Inner projections for two particles on a sphere, with inverse-quartic repulsion

Two spin-½ fermions on the surface of a sphere in ℝ³ have H = −½(∇₁² + ∇₂²) + V, with V = 50/r⁴ along the chord r, for unit radius. E is the lowest level of symmetry ³Pᵉ, whose states are functions of r times x₁y₂ − x₂y₁.

Bounds are rounded outwards (lower ones down, upper ones up). Gaps come from the printed numbers.

Write the state as f(r) times the free state with orbital momenta 1 and 1. On f, H = 2 + K + V, and means ⟨…⟩ have the weight r³(4 − r²) on [0, 2]. Here Krᵏ = ¼k(k + 6) rᵏ − k(k + 2) rᵏ⁻², so Kr = −3/r + (7/4)r and Kr² = −8 + 4r². Its levels are 0, 4, 10, 18, … ⟨Krᵏ⟩ = 0 and ⟨r⟩ = 48/35 give ⟨r⁻¹⟩ = 4/5, ⟨r²⟩ = 2, ⟨r³⟩ = 64/21, ⟨r⁴⟩ = 24/5, ⟨r⁵⟩ = 256/33, ⟨r⁶⟩ = 64/5, ⟨r⁷⟩ = 3072/143 and ⟨r⁸⟩ = 256/7.

Schwarz's inequality gives V ≥ |g⟩⟨g|/⟨g²/V⟩ for any g. Choosing g = (K − ε)f makes this weaker repulsion solvable: it lifts as many of K's levels above ε as the quadratic form G = ⟨fg⟩ + ⟨g²/V⟩ has negative directions. Try f = 1, with Kf = 0 and 1/V = r⁴/50:
⟨r⁴f²⟩ = ⟨r⁴⟩ = 24/5.
So G = (12/125)ε² − ε, negative from 0 to 10.417. K's next level is 4, so this proves only E − 2 ≥ 4.

At ε = 7.784, two levels must be lifted:
f = 1 + 0.07899r − 0.3972r²
g ≈ −0.23697/r − 4.6064 − 0.476626r + 1.503r² (used unrounded)
⟨fg⟩ ≈ −1.175
⟨g²/V⟩ ≈ 0.3149;
f = 1 − 4.574r + 3.426r²
g = 13.722/r − 35.192 + 27.599516r − 12.963984r²
⟨fg⟩ ≈ ⟨13.722/r − 97.956428 + 235.5793r − 259.77196r² + 153.8532r³ − 44.414609r⁴⟩ ≈ −27.7467
⟨g²/V⟩ ≈ ⟨3.7658657r² − 19.316185r³ + 39.91836r⁴ − 45.966958r⁵ + 33.483807r⁶ − 14.311987r⁷ + 3.3612976r⁸⟩ ≈ 27.7420.
G ≈ [[−0.8601, −0.000895], [−0.000895, −0.0047]] is negative definite, so E − 2 ≥ 7.784. Bazley's projection on 1, 2, 4, 8 and 16 of K's eigenfunctions gives 4.000, 7.732, 7.8822, 7.8837943 and 7.883795756.

Building f from the first n of 1, r, r², …, with Rayleigh–Ritz in r, r², r³, …, encloses E − 2. Gaps are relative to V's shift of this level, about 7.88.
n | lower | upper | gap | time
2 | 7.55 | 9.31 | 22% | 10 ms
3 | 7.78 | 7.98 | 2.5% | 10 ms
4 | 7.8805 | 7.8849 | 0.056% | 10 ms
6 | 7.883781 | 7.883866 | 0.0011% | 20 ms
8 | 7.8837936 | 7.8838006 | 8.9×10⁻⁵% | 30 ms
12 | 7.8837957532 | 7.8837957615 | 1.1×10⁻⁷% | 70 ms
So, with Bazley's lower bound, 9.883795756 ≤ E ≤ 9.8837957615.